Weighted cluster bounds for the Hubbard model on a two-dimensional net with four-rings, 12-rings and five sites per cell at n = 1

Spin-½ electrons move on an infinite two-dimensional lattice with sites A, B, C, D and E in each cell. Each cell's bonds, with the far end's cell offset in brackets, are of three types:
  α: A–B
  β: A–C, A–D, A–D(1,0), C–A(1,0)
  γ: B–E, E–B(1,1)
Coordination numbers are 5 for A, 3 for B, and 2 for C, D and E.

  H = −Σ_bonds t T_ij + Σ_sites (U/2) q_i²,

with T_ij = Σ_σ (c†_iσ c_jσ + h.c.) and q_i = n_i − 1. Here t = 1 and U = 2. There is n = 1 electron per site, and e is the ground-state energy per site. How well do clusters of 2 to 8 sites, and stars, bound e from below?

Bounds are rounded outwards (lower ones down, upper ones up), and levels are rounded down unless marked “about”. Unless stated otherwise, gaps and percentages come from the printed numbers.

Single bonds. Sharing each site's terms equally among its bonds writes H as a sum of two-site operators h.
  α, 1 per cell (1 = A, 2 = B): h = −T_12 + 0.2 q_1² + (1/3) q_2². With N = 0 to 4 electrons the lowest levels are 8/15, 4/15 − (1/15)√226 ≥ −0.7356, 4/15 − (2/15)√229 ≥ −1.7511, 4/15 − (1/15)√226 ≥ −0.7356 and 8/15.
  β, 4 per cell (1 = A, 2 = C): h = −T_12 + 0.2 q_1² + 0.5 q_2². The levels are 0.7, 0.35 − 0.05√409 ≥ −0.6612, 0.35 − 0.05√1649 ≥ −1.6804, 0.35 − 0.05√409 ≥ −0.6612 and 0.7.
  γ, 2 per cell (1 = B, 2 = E): h = −T_12 + (1/3) q_1² + 0.5 q_2². The levels are 5/6, 5/12 − (1/12)√145 ≥ −0.5868, 5/12 − (1/12)√601 ≥ −1.6263, 5/12 − (1/12)√145 ≥ −0.5868 and 5/6.
The minima add, so e ≥ [−1.7511 + 4 × (−1.6804) + 2 × (−1.6263)]/5 ≥ −2.3451.

Stars. Give each site its own terms and half of each of its bonds. Its neighbours then enter through a single orbital 2, with hopping ½√(Σt²).
  A: Σt² = 5 × 1², so h = −√1.25 T_12 + q_1², with lowest level 0.5 − 0.5√21 ≥ −1.7913 at N = 2.
  B: Σt² = 3 × 1², so h = −√0.75 T_12 + q_1², with lowest level 0.5 − 0.5√13 ≥ −1.3028 at N = 2.
  C and D: Σt² = 2 × 1², so h = −√0.5 T_12 + q_1², with lowest level −1 at N = 2.
  E: Σt² = 2 × 1², so h = −√0.5 T_12 + q_1², with lowest level −1 at N = 2.
So e ≥ [−1.7913 − 1.3028 + 2 × (−1.0000) − 1.0000]/5 ≥ −1.2189.

Upper bounds come from trial states. Uncorrelated sites, filled at random so as to minimize just the on-site terms, have energy 0. A Hartree–Fock state (local spins up to 0.35, a net spin of 0.10 per site) gives e ≤ −0.8873. Separate strips holding 13/14 of the bonds, in matrix-product states of bond dimension 50, give e ≤ −0.8118. A gap is the distance from a lower bound to −0.8873, relative to the energy 0.8873 gained over the uncorrelated sites.

Anderson's clusters. Averaging a ground state over the lattice's symmetries keeps its energy and gives equivalent terms equal means. The equivalent sites are C ~ D. So if a cluster operator h has the same total coefficient, for each type of term, as one cell of H, then 5e = ⟨h⟩, which is at least the lowest level λ of h over all sectors of particle number and Sᶻ. Particle–hole symmetry makes a chemical potential unnecessary. A cluster's means refer to the lowest state of h, or to a mixture if there are several. Several clusters (I, II, …) may share h, and then their λ add. In equal sharing, each of them counts once for every symmetric copy that it has per cell. The table gives the lower bound on e when each total is shared equally, and when the shares are optimized. Sites are named by position, so B10 is site B of cell (1,0).
row | sites | shape | bonds | largest sector | equal weights | optimized | gap | seconds
(a) | A00 B00 C00; A00 B00 E00 | path; path | 1α 1β; 1α 1γ | 9 | −2.0615 | −1.9844 | 124% | <0.1
(b) | A00 B00 E00; A00 C00 A10 | path; path | 1α 1γ; 2β | 9 | −1.6118 | −1.5999 | 80% | <0.1
(c) | A00 B00 C00 E00 | path | 1α 1β 1γ | 36 | −1.9843 | −1.9843 | 124% | <0.1
(d) | A00 B00 C00 E00 D10 | tree | 1α 2β 1γ | 100 | −1.5697 | −1.5697 | 77% | <0.1
(e) | E00 C01 A11 B11 E11 | tree | 1α 1β 2γ | 100 | −1.7756 | −1.7756 | 100% | <0.1
(f) | A00 B00 C00 E00 A10 D10 | 4-ring, two dangling sites | 1α 4β 1γ | 400 | −1.3033 | −1.2972 | 46% | 0.2
(g) | B00 E00 C01 A11 B11 E11 | tree | 1α 1β 3γ | 400 | −1.7942 | −1.7561 | 98% | 0.3
(h) | A00 B00 C00 E00 A10 B10 D10 | 4-ring, three dangling sites | 2α 4β 1γ | 1225 | −1.3775 | −1.2946 | 46% | 0.8
(i) | E00 A01 C01 A11 B11 D11 E11 | 4-ring, three dangling sites | 1α 4β 2γ | 1225 | −1.1141 | −1.1039 | 24% | 0.6
(j) | A00 B00 C00 E00 A10 B10 D10 E10 | 4-ring, four dangling sites | 2α 4β 2γ | 4900 | −1.2909 | −1.2909 | 45% | 2
(k) | A00 C00 A10 B10 C10 D10 E10 D20 | 4-ring, four dangling sites | 1α 6β 1γ | 4900 | −1.3108 | −1.2616 | 42% | 4
With equal weights (c), (e), (g), (h), (j) and (k) each lose to some smaller cluster. Optimized, (i) with 7 sites beats every equal-weight row.

Number the sites as listed, from 1. Row (a) has bonds α 12, β 13 in I and α 12, γ 23 in II. Its optimized weights round to
  h on I = −0.66 T_12 − 4 T_13 + q_1² + 2 q_3².
  h on II = −0.34 T_12 − 2 T_23 + q_2² + q_3².
With 0, 1, 2, … electrons the lowest levels are about 3.00, −2.57, −6.744, −6.746, −6.744, −2.57, 3.00 on I; 2.00, −1.02, −3.176, −3.177, −3.176, −1.02, 2.00 on II. The proved minima give e ≥ [−6.7456 − 3.1772]/5 ≥ −1.9846. A separate certificate, not shown, has less rounded coefficients, and its own minima over all particle numbers give −1.9844.

Row (b) has bonds α 12, γ 23 in I and β 12 23 in II. Its optimized weights round to
  h on I = −T_12 − 2 T_23 − 0.06 q_1² + q_2² + q_3².
  h on II = −4(T_12 + T_23)/2 + 1.06(q_1² + q_3²)/2 + 2 q_2².
The levels are about 1.94, −1.22, −3.605, −3.603, −3.605, −1.22, 1.94 on I; 3.06, −1.13, −4.12, −4.396, −4.12, −1.13, 3.06 on II. The proved minima give e ≥ [−3.6054 − 4.3960]/5 ≥ −1.6003. A separate certificate with less rounded coefficients gives −1.5999.

Row (f) has bonds α 12, β 13 16 35 56, γ 24. Its optimized weights round to
  h = −T_12 − 2.39(T_13 + T_16)/2 − 1.61(T_35 + T_56)/2 − 2 T_24 + 1.33 q_1² − 0.33 q_5² + q_2² + 2(q_3² + q_6²)/2 + q_4².
The levels are about 5.00, 1.42, −1.77, −4.01, −5.95, −6.483, −6.486, −6.483, −5.95, −4.01, −1.77, 1.42, 5.00. The proved minimum gives e ≥ −6.4860/5 = −1.2972.

Row (i) has bonds α 45, β 23 26 34 46, γ 15 57. In its certificate, h is the sum over rows of the coefficient times the average of the operators.
operators | equal share | mean at equal shares (uncertified) | optimized coefficient, rounded
T_ij on β bonds, total −4:
  T_23, T_26 | 1/2 | 1.02 | −1.58
  T_34, T_46 | 1/2 | 0.86 | −2.42
q_i² on A, total 1:
  q_2² | 1/2 | 0.30 | −0.31
  q_4² | 1/2 | 0.33 | 1.31
The terms that leave no choice add −T_45 − 2(T_15 + T_57)/2 + q_5² + 2(q_3² + q_6²)/2 + (q_1² + q_7²)/2.
The levels are about 5.00, 1.64, −1.25, −3.12, −4.69, −5.22, −5.516, −5.519, −5.516, −5.22, −4.69, −3.12, −1.25, 1.64, 5.00. The proved minimum gives e ≥ −5.5195/5 = −1.1039. Equal weights let ⟨T_23⟩ exceed ⟨T_34⟩ by 0.16, and the optimum brings both to about 0.95.

Reweighting (i) gains 0.0102, or 4.5% of its gap at equal weights. By the unrounded bounds of separate runs, reweighting only T_ij gives 23% of that gain and only q_i² gives 7%.

The gap 0.2166 of (i) splits among the terms of H by the difference of their uncertified means:
term | coefficient per site | mean in the bound | in the best trial state | part of the gap
T_ij on α bonds | −0.2 | 0.7599 | 0.7543 | 0.001
T_ij on β bonds | −0.8 | 0.9514 | 0.8125 | 0.111
T_ij on γ bonds | −0.4 | 1.2306 | 1.1326 | 0.039
q_i² on A | 0.2 | 0.3171 | 0.4605 | 0.029
q_i² on B | 0.2 | 0.4005 | 0.4538 | 0.011
q_i² on C and D | 0.4 | 0.2695 | 0.2544 | −0.006
q_i² on E | 0.2 | 0.2506 | 0.4098 | 0.032

Result: −1.1039 ≤ e ≤ −0.8873, a gap of 24%. The lower bound comes from row (i), as worked above.